# Decoupling the two spins with squares of Cholesky vectors: one O–H σ bond and two lone pairs of cyclopropanol

Cyclopropanol (C₃H₆O, SMILES OC1CC1, with its heavy atoms numbered from the left). Bond lengths in Å: O–H5 0.96. We keep 6 electrons in 4 localized RHF/6-31G* orbitals, and freeze the other 26. Filled in the mean field: 1 = sp(O), 2 = σ(O–H5), 3 = p(O). Empty: 4 = σ*(O–H5). The exchange integrals (pq|pq) listed below are rounded up, to keep the repulsion positive.

H = Σ h_pq E_pq + ½ Σ (pq|rs) (E_pq E_rs − δ_qr E_ps), where E_pq = a†_p↑ a_q↑ + a†_p↓ a_q↓. It is defined by these rounded integrals, in units of 5 millihartree, with h_pq = h_qp and (pq|rs) = (qp|rs) = (rs|pq). Any others are zero.
h11 = −819, h22 = −832, h33 = −761, h44 = −554, h12 = −63, h14 = −8, h24 = −141
(11|11) = 177, (11|22) = 118, (11|33) = 141, (11|44) = 106, (22|22) = 169, (22|33) = 128, (22|44) = 142, (33|33) = 151, (33|44) = 110, (44|44) = 135
(12|12) = 7, (13|13) = 18, (14|14) = 8, (23|23) = 12, (24|24) = 37, (34|34) = 5
(11|12) = 6, (11|14) = −4, (11|24) = 34, (22|12) = 7, (22|14) = 10, (22|24) = 18, (33|12) = 6, (33|24) = 33, (44|12) = 3, (44|14) = 8, (44|24) = 4
(12|14) = 5, (12|24) = 5, (13|23) = 8, (13|34) = 3, (14|24) = −2, (23|34) = 6

Proved bounds are rounded outwards, and the gaps between them come from the printed numbers. Means, estimates and other approximate numbers below are rounded one at a time, so a list of them can miss its exact total in the last digit, and one that shows as zero may just be small. The bounds and gains that are used to compare choices come from unrounded coefficients, so a proof with rounded ones can differ from them. Choices that are combined are tuned again together, so their gains do not simply add.

The aim is to bound the lowest energy E of 6 electrons from below. Every level has a state with three electrons of each spin. One spin then has 4 states, against 16 for both together. So the plan is to pay for the repulsion between opposite spins with squares, and to solve what is left for each spin exactly.

## A trial state

H is small enough to diagonalize numerically, so we use the ground state and its energy to choose a short trial state, allowing up to seven configurations and 26 determinants in all. For an upper bound, mix these configurations, where |↑↓22⟩ means a†_1↑ a†_2↓ a†_3↑ a†_3↓ a†_4↑ a†_4↓ acting on the vacuum, and so on:
φ1 = |2220⟩
φ2 = |2022⟩
φ3 = |↑↓22⟩ − |↓↑22⟩
φ4 = |0222⟩
The determinant |2220⟩ has the energy −2·819 − 2·832 − 2·761 + 177 + 169 + 151 + 4·118 + 4·141 + 4·128 − 2·7 − 2·18 − 2·12 = −2853. By the Slater–Condon rules, the lower triangle of ⟨φi|H + 2853|φj⟩ is
φ1: 0
φ2: 37, 414
φ3: 4, −90, 744
φ4: 8, 7, −88, 426
Take ψ = 50 φ1 − 5 φ2 − φ3 − φ4. Then ⟨ψ|H + 2853|ψ⟩ = −9186 and ⟨ψ|ψ⟩ = 2528, so E ≤ −2853 − 9186/2528 ≤ −2856.63.

## The repulsion between the spins

For one spin, let δn1 be the occupation of orbital 1 less its value in φ1, let T12 = a†_1 a_2 + a†_2 a_1, and so on, and let X_pq be δn_p for p = q and T_pq for p < q. Then
H = −1271 + H↑ + H↓ + C, with C = Σ (pq|rs) X_pq↑ X_rs↓.
Here H↑ has all the terms that act only on up electrons, along with the mean field of the down electrons in φ1, and likewise H↓. Eliminate δn4, since the δn add up to zero, and factorize C by Cholesky's method, each time taking the largest remaining diagonal element among the T that excite φ1. With the vectors rounded, and their weights lowered to keep the rest positive,
C = 36.8 L1↑ L1↓ + 7.8 L2↑ L2↓ + 4.9 L3↑ L3↓ + C′
L1 = T24 + 0.81 δn1 + 0.38 δn2 + 0.78 δn3 + 0.14 T12 − 0.05 T14
L2 = T14 − 1.33 δn1 + 0.34 δn2 − 0.83 δn3 + 0.66 T12 − 0.02 T24
L3 = T34 + 0.6 T13 + 1.2 T23
Exact elimination shows that the matrix of C′ is positive too, so C′ is a sum of more such terms.

## The plain squares

The square (L↑ + L↓)² shows that L↑ L↓ ≥ −½ L↑² − ½ L↓². Using this for every term cancels the repulsion within each spin too, and leaves each spin the one-electron operator
F = −816 − 52 δn1 − 114.5 δn2 − 14 δn3 + 69.5 δn4 − 34.5 T12 − 2 T14 + 12.5 T24
Its lowest eigenvalue, rounded down and checked in exact arithmetic, gives Onsager's bound, E ≥ −1271 − 2·817.01 = −2905.02, which is about 48.39 below the upper bound. In φ1, each T_ia from a filled to an empty orbital has ⟨T_ia²⟩ = 1, so these squares have the mean Σ (ia|ia) = 8 + 37 + 5 = 50.

## Squares that nearly vanish

Let A be the anti-Hermitian partner of L, with a†_i a_a − a†_a a_i in place of each such T_ia, and no other terms. Then L + A annihilates φ1. For any w > 0 and any y,
w |L↑ + y A↑ + L↓/4w|² = ½ L↑ L↓ + w |L↑ + y A↑|² + L↓²/16w,
where |B|² = B†B, and the same square with the spins exchanged pays for the other half. The plain square has w = ¼ and y = 0. With y near 1, a larger w lowers φ1 less, but lowers the state that L excites more. Suppose that L has the weight K, and that the state excited by its first T lies Δ above φ1 in F. If nothing else mattered, the best values would be w = √(Δ² + K²)/4K and y = Δ/√(Δ² + K²), and would raise the bound by K + Δ − √(Δ² + K²).

That estimate takes each vector alone, and ignores all other states and terms. The last column is what each really adds to those above it, with every w and y tuned (computed, not proved).

| vector | K | Δ | estimated w | estimated gain | computed gain |
| --- | --- | --- | --- | --- | --- |
| L1 | 36.8 | 184 | 1.3 | 33.16 | 30.34 |
| L2 | 7.8 | 121.5 | 3.9 | 7.55 | 9.34 |
| L3 | 4.9 | 83.5 | 4.3 | 4.76 | 5.29 |

Treat L1, L2 and L3, and keep the plain squares for the rest. Each spin is then left with the matrix F − Σ K (w |L + y A|² + L²/16w − ½ L²). Rounding can spoil the best w and y, so for a proof we tune them three times, with different safety margins, and keep the best rounded set.
Tuning gives (w, y) = (0.91, 0.99) for L1, (w, y) = (1.02, 1.11) for L2 and (w, y) = (1.84, 1.06) for L3. With one spin's occupations written in a row, the diagonal elements of its matrix are then about
1110: −794.5, 1101: −794.4, 1011: −763.8, 0111: −751.1
Its lowest eigenvector has a weight of about 0.98 on the mean field, and its lowest eigenvalue is at least −794.53. So E ≥ −1271 − 2·794.53 = −2860.06.

The lower bound is at most 3.43 below the upper bound. Evaluating each nonnegative part in ψ shows where that slack lies.

| part | slack |
| --- | --- |
| the squares for L1 | 0.59 |
| the squares for L2 | 1.08 |
| the squares for L3 | 0.61 |
| the plain squares for the rest of C | 0.76 |
| each spin's matrix, above its lowest eigenvalue | 0.39 |

We also tried measuring each X in the squares from a new centre, found by a numerical search. A proof with the new centres raises the bound by only about 0.42, so keep the simpler one.

## Result

So −2860.06 ≤ E ≤ −2856.63 is proved for this Hamiltonian. The window is 3.43 wide (about 17 millihartree), against the 3.63 by which the upper bound lies below the mean-field determinant. Diagonalizing in floating point gives E ≈ −2856.73, which isn't part of the proof.

# The same method for one O–H σ bond and two lone pairs of cyclopropanol with its O–H5 bond stretched to 1.60 Å

Cyclopropanol (C₃H₆O, SMILES OC1CC1, with its heavy atoms numbered from the left), with its O–H5 bond stretched from 0.96 to 1.60 Å. We keep 6 electrons in 4 localized RHF/6-31G* orbitals, and freeze the other 26. Filled in the mean field: 1 = sp(O), 2 = σ(O–H5), 3 = p(O). Empty: 4 = σ*(O–H5). The exchange integrals (pq|pq) listed below are rounded up, to keep the repulsion positive.

H = Σ h_pq E_pq + ½ Σ (pq|rs) (E_pq E_rs − δ_qr E_ps), where E_pq = a†_p↑ a_q↑ + a†_p↓ a_q↓. It is defined by these rounded integrals, in units of 5 millihartree, with h_pq = h_qp and (pq|rs) = (qp|rs) = (rs|pq). Any others are zero.
h11 = −829, h22 = −630, h33 = −729, h44 = −530, h12 = −38, h14 = −11, h24 = −165, h34 = −1
(11|11) = 178, (11|22) = 107, (11|33) = 145, (11|44) = 100, (22|22) = 113, (22|33) = 106, (22|44) = 108, (33|33) = 154, (33|44) = 97, (44|44) = 114
(12|12) = 12, (13|13) = 23, (14|14) = 11, (23|23) = 6, (24|24) = 39, (34|34) = 4
(11|12) = −1, (11|14) = −2, (11|24) = 43, (22|12) = 8, (22|14) = 7, (22|24) = 14, (33|12) = 3, (33|14) = 1, (33|24) = 40, (44|12) = 5, (44|14) = 6, (44|24) = 1
(12|14) = 11, (12|24) = 1, (13|23) = 3, (13|34) = 2, (14|24) = −1, (23|34) = 4

The aim is to bound the lowest energy E of 6 electrons from below. Every level has a state with three electrons of each spin. One spin then has 4 states, against 16 for both together.

## A trial state

H is small enough to diagonalize numerically, so we use the ground state and its energy to choose a short trial state, allowing up to seven configurations and 26 determinants in all. For an upper bound, mix these configurations, where |↑↓22⟩ means a†_1↑ a†_2↓ a†_3↑ a†_3↓ a†_4↑ a†_4↓ acting on the vacuum, and so on:
φ1 = |2220⟩
φ2 = |2022⟩
φ3 = |↑↓22⟩ − |↓↑22⟩
φ4 = |0222⟩
φ5 = |2↑2↓⟩ − |2↓2↑⟩
φ6 = |↑22↓⟩ − |↓22↑⟩
The determinant |2220⟩ has the energy −2·829 − 2·630 − 2·729 + 178 + 113 + 154 + 4·107 + 4·145 + 4·106 − 2·12 − 2·23 − 2·6 = −2581. By the Slater–Condon rules, the lower triangle of ⟨φi|H + 2581|φj⟩ is
φ1: 0
φ2: 39, 143
φ3: 2, −50, 420
φ4: 11, 12, −32, 330
φ5: 0, −26, 4, −22, 210
φ6: 0, −2, 106, 16, 42, 260
Take ψ = 100 φ1 − 27 φ2 − 4 φ3 − 3 φ4 − 4 φ5 + 2 φ6. Then ⟨ψ|H + 2581|ψ⟩ = −118447 and ⟨ψ|ψ⟩ = 10810, so E ≤ −2581 − 118447/10810 ≤ −2591.95.

## The repulsion between the spins

For one spin, let δn1 be the occupation of orbital 1 less its value in φ1, let T12 = a†_1 a_2 + a†_2 a_1, and so on, and let X_pq be δn_p for p = q and T_pq for p < q. Then
H = −1161 + H↑ + H↓ + C, with C = Σ (pq|rs) X_pq↑ X_rs↓.
Eliminate δn4, since the δn add up to zero, and factorize C by Cholesky's method, each time taking the largest remaining diagonal element among the T that excite φ1. With the vectors rounded, and their weights lowered to keep the rest positive,
C = 38.5 L1↑ L1↓ + 10.9 L2↑ L2↓ + 3.9 L3↑ L3↓ + C′
L1 = T24 + 1.08 δn1 + 0.33 δn2 + δn3 + 0.03 T12 − 0.03 T14
L2 = T14 − 0.62 δn1 + 0.13 δn2 − 0.35 δn3 + 1.01 T12 + 0.01 T24
L3 = T34 + 0.5 T13 + T23
Exact elimination shows that the matrix of C′ is positive too, so C′ is a sum of more such terms.

## The plain squares

The square (L↑ + L↓)² shows that L↑ L↓ ≥ −½ L↑² − ½ L↓². Using this for every term cancels the repulsion within each spin too, and leaves each spin the one-electron operator
F = −737 − 81 δn1 − 63 δn2 − 12.5 δn3 − 4 δn4 − 22.5 T12 − 2.5 T14 + 14 T24 − T34
Its lowest eigenvalue, rounded down and checked in exact arithmetic, gives Onsager's bound, E ≥ −1161 − 2·740.97 = −2642.94, which is about 50.99 below the upper bound. In φ1, each T_ia from a filled to an empty orbital has ⟨T_ia²⟩ = 1, so these squares have the mean Σ (ia|ia) = 11 + 39 + 4 = 54.

## Squares that nearly vanish

The last column is what each really adds to those above it, with every w and y tuned (computed, not proved).

| vector | K | Δ | estimated w | estimated gain | computed gain |
| --- | --- | --- | --- | --- | --- |
| L1 | 38.5 | 59 | 0.5 | 27.05 | 16.00 |
| L2 | 10.9 | 77 | 1.8 | 10.13 | 8.06 |
| L3 | 3.9 | 8.5 | 0.6 | 3.05 | 0.75 |

Treat L1 and L2, and keep the plain squares for the rest.
Tuning gives (w, y) = (0.26, 0.86) for L1 and (w, y) = (0.41, 1.41) for L2. With one spin's occupations written in a row, the diagonal elements of its matrix are then about
1110: −724.2, 1101: −728.6, 1011: −703.3, 0111: −683.2
Its lowest eigenvector has a weight of about 0.10 on the mean field, and its lowest eigenvalue is at least −728.94. So E ≥ −1161 − 2·728.94 = −2618.88.

The lower bound is at most 26.93 below the upper bound.

| part | slack |
| --- | --- |
| the squares for L1 | 4.98 |
| the squares for L2 | 5.19 |
| the plain squares for the rest of C | 5.66 |
| each spin's matrix, above its lowest eigenvalue | 11.10 |

## Recentring

Each spin can now move away from the mean field without paying for the repulsion between the two spins' displacements. To make it pay, measure each X from a new centre x. Then
C = Σ (pq|rs) [(X↑ − x)_pq (X↓ − x)_rs + x_pq (X↑ + X↓ − x)_rs].
Treat the first term as before, with the same A, and give each spin its own linear term and half of the constant. The best centres are the means of the X in the lowest state, or mixture of states, that results.

In the present eigenvector, the largest means are about −0.88 for δn3, 0.90 for δn4 and 0.60 for T34. With every vector treated, and the centres tuned to suit, going back to the plain square would lose about 2.02 for L3 (computed, not proved). So treat L3 too. For that choice, a numerical search leads to the centres −0.02 for δn1, −0.09 for δn2, −0.1 for δn3, 0.21 for δn4, 0.08 for T12, 0.03 for T13, −0.05 for T14, −0.07 for T23, 0.07 for T24 and 0.17 for T34.
Tuning gives (w, y) = (0.38, 0.78) for L1, (w, y) = (0.51, 0.82) for L2 and (w, y) = (0.4, 0.76) for L3. With one spin's occupations written in a row, the diagonal elements of its matrix are then about
1110: −720.5, 1101: −720.4, 1011: −710.9, 0111: −666.2
Its lowest eigenvector has a weight of about 0.98 on the mean field, and its lowest eigenvalue is at least −720.49. So E ≥ −1161 − 2·720.49 = −2601.98.

The lower bound is at most 10.03 below the upper bound.

| part | slack |
| --- | --- |
| the squares for L1 | 1.25 |
| the squares for L2 | 3.94 |
| the squares for L3 | 1.73 |
| the plain squares for the rest of C | 2.48 |
| each spin's matrix, above its lowest eigenvalue | 0.63 |

## Result

So −2601.98 ≤ E ≤ −2591.95 is proved for this Hamiltonian. The window is 10.03 wide (about 50 millihartree), against the 10.95 by which the upper bound lies below the mean-field determinant. Diagonalizing in floating point gives E ≈ −2592.04, which isn't part of the proof.

# The same method for one O–H σ bond and two lone pairs of cyclopropanol with its O–H5 bond stretched to 2.30 Å

Cyclopropanol (C₃H₆O, SMILES OC1CC1, with its heavy atoms numbered from the left), with its O–H5 bond stretched from 0.96 to 2.30 Å. We keep 6 electrons in 4 localized RHF/6-31G* orbitals, and freeze the other 26. Filled in the mean field: 1 = sp(O), 2 = σ(O–H5), 3 = p(O). Empty: 4 = σ*(O–H5). The exchange integrals (pq|pq) listed below are rounded up, to keep the repulsion positive.

H = Σ h_pq E_pq + ½ Σ (pq|rs) (E_pq E_rs − δ_qr E_ps), where E_pq = a†_p↑ a_q↑ + a†_p↓ a_q↓. It is defined by these rounded integrals, in units of 5 millihartree, with h_pq = h_qp and (pq|rs) = (qp|rs) = (rs|pq). Any others are zero.
h11 = −819, h22 = −538, h33 = −712, h44 = −490, h12 = −11, h14 = −8, h24 = −184, h34 = −1
(11|11) = 176, (11|22) = 98, (11|33) = 147, (11|44) = 93, (22|22) = 91, (22|33) = 94, (22|44) = 91, (33|33) = 155, (33|44) = 89, (44|44) = 96
(12|12) = 13, (13|13) = 25, (14|14) = 12, (23|23) = 5, (24|24) = 42, (34|34) = 4
(11|12) = −2, (11|14) = −1, (11|24) = 48, (22|12) = 4, (22|14) = 4, (22|24) = 12, (33|14) = 1, (33|24) = 45, (44|12) = 2, (44|14) = 3, (44|24) = 3
(12|14) = 12, (12|24) = −1, (13|23) = 1, (13|34) = 1, (14|24) = −1, (23|34) = 4

The aim is to bound the lowest energy E of 6 electrons from below. Every level has a state with three electrons of each spin. One spin then has 4 states, against 16 for both together.

## A trial state

H is small enough to diagonalize numerically, so we use the ground state and its energy to choose a short trial state, allowing up to seven configurations and 26 determinants in all. For an upper bound, mix these configurations, where |↑↓22⟩ means a†_1↑ a†_2↓ a†_3↑ a†_3↓ a†_4↑ a†_4↓ acting on the vacuum, and so on:
φ1 = |2220⟩
φ2 = |2022⟩
φ3 = |↑↓22⟩ − |↓↑22⟩
φ4 = |2↑2↓⟩ − |2↓2↑⟩
φ5 = |0222⟩
φ6 = |22↑↓⟩ − |22↓↑⟩
The determinant |2220⟩ has the energy −2·819 − 2·538 − 2·712 + 176 + 91 + 155 + 4·98 + 4·147 + 4·94 − 2·13 − 2·25 − 2·5 = −2446. By the Slater–Condon rules, the lower triangle of ⟨φi|H + 2446|φj⟩ is
φ1: 0
φ2: 42, 65
φ3: 2, −18, 322
φ4: −4, −22, −2, 144
φ5: 12, 13, −6, −24, 302
φ6: −2, 0, 0, 0, 0, 44
Take ψ = 50 φ1 − 25 φ2 − 2 φ3 − 2 φ4 − φ5 + φ6. Then ⟨ψ|H + 2446|ψ⟩ = −66651 and ⟨ψ|ψ⟩ = 3144, so E ≤ −2446 − 66651/3144 ≤ −2467.19.

## The repulsion between the spins

For one spin, let δn1 be the occupation of orbital 1 less its value in φ1, let T12 = a†_1 a_2 + a†_2 a_1, and so on, and let X_pq be δn_p for p = q and T_pq for p < q. Then
H = −1100 + H↑ + H↓ + C, with C = Σ (pq|rs) X_pq↑ X_rs↓.
Eliminate δn4, since the δn add up to zero, and factorize C by Cholesky's method, each time taking the largest remaining diagonal element among the T that excite φ1. With the vectors rounded, and their weights lowered to keep the rest positive,
C = 41.7 L1↑ L1↓ + 11.9 L2↑ L2↓ + 3.9 L3↑ L3↓ + C′
L1 = T24 + 1.07 δn1 + 0.21 δn2 + δn3 − 0.02 T12 − 0.02 T14
L2 = T14 − 0.26 δn1 + 0.1 δn2 − 0.1 δn3 + T12 − 0.01 T24
L3 = T34 + 0.25 T13 + T23
Exact elimination shows that the matrix of C′ is positive too, so C′ is a sum of more such terms.

## The plain squares

The square (L↑ + L↓)² shows that L↑ L↓ ≥ −½ L↑² − ½ L↓². Using this for every term cancels the repulsion within each spin too, and leaves each spin the one-electron operator
F = −702 − 90 δn1 − 47.5 δn2 − 14.5 δn3 − 21 δn4 − 8 T12 − T14 + 10.5 T24 − T34
Its lowest eigenvalue, rounded down and checked in exact arithmetic, gives Onsager's bound, E ≥ −1100 − 2·708.81 = −2517.62, which is about 50.43 below the upper bound. In φ1, each T_ia from a filled to an empty orbital has ⟨T_ia²⟩ = 1, so these squares have the mean Σ (ia|ia) = 12 + 42 + 4 = 58.

## Squares that nearly vanish

The last column is what each really adds to those above it, with every w and y tuned (computed, not proved).

| vector | K | Δ | estimated w | estimated gain | computed gain |
| --- | --- | --- | --- | --- | --- |
| L1 | 41.7 | 26.5 | 0.3 | 18.79 | 0.40 |
| L2 | 11.9 | 69 | 1.5 | 10.88 | 0.09 |
| L3 | 3.9 | −6.5 | no room | no room | 2.21 |

Treat L3, and keep the plain squares for the rest.
Tuning gives (w, y) = (0.26, −0.4) for L3. With one spin's occupations written in a row, the diagonal elements of its matrix are then about
1110: −703.0, 1101: −707.9, 1011: −675.5, 0111: −633.0
Its lowest eigenvector has a weight of about 0.25 on the mean field, and its lowest eigenvalue is at least −708.45. So E ≥ −1100 − 2·708.45 = −2516.9.

The lower bound is at most 49.71 below the upper bound.

| part | slack |
| --- | --- |
| the squares for L3 | 5.57 |
| the plain squares for the rest of C | 23.18 |
| each spin's matrix, above its lowest eigenvalue | 20.95 |
| rounding of the total and of the rows above | 0.01 |

## Recentring

Each spin can now move away from the mean field without paying for the repulsion between the two spins' displacements. To make it pay, measure each X from a new centre x.

In the present eigenvector, the largest means are about −0.72 for δn3, 0.75 for δn4 and 0.85 for T34. With every vector treated, and the centres tuned to suit, going back to the plain square would lose about 12.46 for L1 and 9.03 for L2 (computed, not proved). So treat L1 and L2 too. For that choice, a numerical search leads to the centres −0.19 for δn2, −0.23 for δn3, 0.42 for δn4, 0.05 for T12, 0.03 for T13, −0.03 for T14, −0.29 for T23, 0.21 for T24 and 0.4 for T34.
Tuning gives (w, y) = (0.27, 0.48) for L1, (w, y) = (0.45, 0.92) for L2 and (w, y) = (0.25, 0.15) for L3. With one spin's occupations written in a row, the diagonal elements of its matrix are then about
1110: −691.5, 1101: −691.2, 1011: −689.6, 0111: −638.7
Its lowest eigenvector has a weight of about 0.98 on the mean field, and its lowest eigenvalue is at least −691.49. So E ≥ −1100 − 2·691.49 = −2482.98.

The lower bound is at most 15.79 below the upper bound.

| part | slack |
| --- | --- |
| the squares for L1 | 1.04 |
| the squares for L2 | 5.61 |
| the squares for L3 | 3.60 |
| the plain squares for the rest of C | 5.13 |
| each spin's matrix, above its lowest eigenvalue | 0.42 |
| rounding of the total and of the rows above | −0.01 |

## Result

So −2482.98 ≤ E ≤ −2467.19 is proved for this Hamiltonian. The window is 15.79 wide (about 79 millihartree), against the 21.19 by which the upper bound lies below the mean-field determinant. Diagonalizing in floating point gives E ≈ −2467.33, which isn't part of the proof.

# The same method for two empty orbitals and two lone pairs of NaBe⁻ at 3.95 Å

NaBe⁻, with its nuclei 3.95 Å apart along z. We keep 4 electrons in 4 localized RHF/cc-pVTZ orbitals, and freeze the other 12. Filled in the mean field: 1 = s(Be), 2 = s(Na). Empty: 3 = p(Be), 4 = p(Na). The exchange integrals (pq|pq) listed below are rounded up, to keep the repulsion positive.

H = Σ h_pq E_pq + ½ Σ (pq|rs) (E_pq E_rs − δ_qr E_ps), where E_pq = a†_p↑ a_q↑ + a†_p↓ a_q↓. It is defined by these rounded integrals, in millihartree, with h_pq = h_qp and (pq|rs) = (qp|rs) = (rs|pq). Any others are zero.
h11 = −772, h22 = −443, h33 = −616, h44 = −353, h12 = −44, h13 = 34, h14 = 37, h23 = 79, h24 = −71, h34 = 20
(11|11) = 335, (11|22) = 132, (11|33) = 322, (11|44) = 134, (22|22) = 174, (22|33) = 148, (22|44) = 168, (33|33) = 342, (33|44) = 147, (44|44) = 171
(12|12) = 7, (13|13) = 66, (14|14) = 9, (23|23) = 23, (24|24) = 34, (34|34) = 5
(11|12) = 7, (11|13) = 3, (11|14) = −38, (11|23) = −54, (11|24) = 31, (11|34) = 7, (22|12) = 7, (22|13) = −20, (22|14) = 3, (22|23) = 11, (22|24) = 10, (33|12) = 13, (33|13) = −18, (33|14) = −34, (33|23) = −55, (33|24) = 32, (33|34) = 11, (44|12) = 7, (44|13) = −20, (44|14) = 3, (44|23) = 8, (44|24) = 5, (44|34) = −1
(12|13) = −18, (12|23) = −4, (12|24) = 7, (12|34) = 3, (13|14) = −2, (13|23) = 3, (13|24) = −6, (13|34) = −10, (14|23) = 10, (14|24) = −1, (14|34) = −2, (23|24) = −9, (23|34) = −3, (24|34) = 6

The aim is to bound the lowest energy E of 4 electrons from below. Every level has a state with two electrons of each spin. One spin then has 6 states, against 36 for both together.

## A trial state

H is small enough to diagonalize numerically, so we use the ground state and its energy to choose a short trial state, allowing up to seven configurations and 26 determinants in all. For an upper bound, mix these configurations, where |20↑↓⟩ means a†_1↑ a†_1↓ a†_3↑ a†_4↓ acting on the vacuum, and so on:
φ1 = |2200⟩
φ2 = |0220⟩
φ3 = |2002⟩
φ4 = |20↑↓⟩ − |20↓↑⟩
φ5 = |↑↑↓↓⟩ − 2|↑↓↑↓⟩ + |↑↓↓↑⟩ + |↓↑↑↓⟩ − 2|↓↑↓↑⟩ + |↓↓↑↑⟩
φ6 = |2020⟩
φ7 = |0022⟩
The determinant |2200⟩ has the energy −2·772 − 2·443 + 335 + 174 + 4·132 − 2·7 = −1407. By the Slater–Condon rules, the lower triangle of ⟨φi|H + 1407|φj⟩ is
φ1: 0
φ2: 66, 351
φ3: 34, 0, 181
φ4: −18, 0, 70, 436
φ5: 60, −18, −18, 96, 2352
φ6: 23, 7, 5, 94, 42, 464
φ7: 0, 34, 66, 4, 60, 9, 560
Take ψ = 100 φ1 − 18 φ2 − 21 φ3 + 8 φ4 − 3 φ5 − 6 φ6 + 4 φ7. Then ⟨ψ|H + 1407|ψ⟩ = −259199 and ⟨ψ|ψ⟩ = 11053, so E ≤ −1407 − 259199/11053 ≤ −1430.4.

## The repulsion between the spins

For one spin, let δn1 be the occupation of orbital 1 less its value in φ1, let T12 = a†_1 a_2 + a†_2 a_1, and so on, and let X_pq be δn_p for p = q and T_pq for p < q. Then
H = −773 + H↑ + H↓ + C, with C = Σ (pq|rs) X_pq↑ X_rs↓.
Eliminate δn4, since the δn add up to zero, and factorize C by Cholesky's method, each time taking the largest remaining diagonal element among the T that excite φ1. With the vectors rounded, and their weights lowered to keep the rest positive,
C = 65 L1↑ L1↓ + 33 L2↑ L2↓ + 20 L3↑ L3↓ + 4 L4↑ L4↓ + C′
L1 = T13 + 0.35 δn1 + 0.03 δn3 − 0.27 T12 − 0.03 T14 + 0.05 T23 − 0.09 T24 − 0.15 T34
L2 = T24 + 0.84 δn1 + 0.15 δn2 + 0.81 δn3 + 0.16 T12 − 0.04 T14 − 0.26 T23 + 0.15 T34
L3 = T23 − 2.71 δn1 + 0.21 δn2 − 2.72 δn3 − 0.08 T12 − 0.01 T13 + 0.47 T14 − 0.01 T24 − 0.06 T34
L4 = T14 − 3.07 δn1 − 0.4 δn2 − 2.3 δn3 + 0.1 T12 + 0.01 T13 + 0.08 T23 + 0.05 T24 − 0.34 T34
Exact elimination shows that the matrix of C′ is positive too, so C′ is a sum of more such terms.

## The plain squares

The square (L↑ + L↓)² shows that L↑ L↓ ≥ −½ L↑² − ½ L↓². Using this for every term cancels the repulsion within each spin too, and leaves each spin the one-electron operator
F = −383 − 46.5 δn1 + 50 δn2 + 106 δn3 + 141.5 δn4 − 24 T12 + 10.5 T13 − 14 T14 + 21 T23 + 5 T24 + 34.5 T34
Its lowest eigenvalue, rounded down and checked in exact arithmetic, gives Onsager's bound, E ≥ −773 − 2·391.4 = −1555.8, which is about 125.4 below the upper bound. In φ1, each T_ia from a filled to an empty orbital has ⟨T_ia²⟩ = 1, so these squares have the mean Σ (ia|ia) = 66 + 9 + 23 + 34 = 132.

## Squares that nearly vanish

The last column is what each really adds to those above it, with every w and y tuned (computed, not proved).

| vector | K | Δ | estimated w | estimated gain | computed gain |
| --- | --- | --- | --- | --- | --- |
| L1 | 65 | 152.5 | 0.6 | 51.7 | 26.5 |
| L2 | 33 | 91.5 | 0.7 | 27.2 | 5.6 |
| L3 | 20 | 56 | 0.7 | 16.5 | 18.0 |
| L4 | 4 | 188 | 11.8 | 4.0 | 1.9 |

Treat L1, L2 and L3, and keep the plain squares for the rest.
Tuning gives (w, y) = (0.43, 0.53) for L1, (w, y) = (0.25, 0.11) for L2 and (w, y) = (0.27, 0.91) for L3. With one spin's occupations written in a row, the diagonal elements of its matrix are then about
1100: −358, 1010: −341, 0110: −272, 1001: −277, 0101: −194, 0011: −202
Its lowest eigenvector has a weight of about 0.27 on the mean field, and its lowest eigenvalue is at least −366.4. So E ≥ −773 − 2·366.4 = −1505.8.

The lower bound is at most 75.4 below the upper bound.

| part | slack |
| --- | --- |
| the squares for L1 | 13.3 |
| the squares for L2 | 16.1 |
| the squares for L3 | 8.8 |
| the plain squares for the rest of C | 8.6 |
| each spin's matrix, above its lowest eigenvalue | 28.5 |
| rounding of the total and of the rows above | 0.1 |

## Recentring

Each spin can now move away from the mean field without paying for the repulsion between the two spins' displacements. To make it pay, measure each X from a new centre x.

In the present eigenvector, the largest means are about −0.70 for δn2, 0.64 for δn3 and −0.81 for T23. With every vector treated, and the centres tuned to suit, going back to the plain square would lose about 4.3 for L4 (computed, not proved). So treat L4 too. For that choice, a numerical search leads to the centres −0.09 for δn1, −0.25 for δn2, 0.22 for δn3, 0.12 for δn4, 0.27 for T12, 0.2 for T14, 0.01 for T23, −0.08 for T24 and −0.29 for T34.
Tuning gives (w, y) = (0.5, 0.86) for L1, (w, y) = (0.32, 0.64) for L2, (w, y) = (0.28, 0.67) for L3 and (w, y) = (0.42, 1.26) for L4. With one spin's occupations written in a row, the diagonal elements of its matrix are then about
1100: −345, 1010: −306, 0110: −306, 1001: −287, 0101: −230, 0011: −258
Its lowest eigenvector has a weight of about 0.08 on the mean field, and its lowest eigenvalue is at least −347.7. So E ≥ −773 − 2·347.7 = −1468.4.

The lower bound is at most 38.0 below the upper bound.

| part | slack |
| --- | --- |
| the squares for L1 | 3.6 |
| the squares for L2 | 4.2 |
| the squares for L3 | 12.2 |
| the squares for L4 | 2.0 |
| the plain squares for the rest of C | 5.6 |
| each spin's matrix, above its lowest eigenvalue | 10.4 |

## Result

So −1468.4 ≤ E ≤ −1430.4 is proved for this Hamiltonian. The window is 38.0 millihartree wide, against the 23.4 by which the upper bound lies below the mean-field determinant. Diagonalizing in floating point gives E ≈ −1432.6, which isn't part of the proof.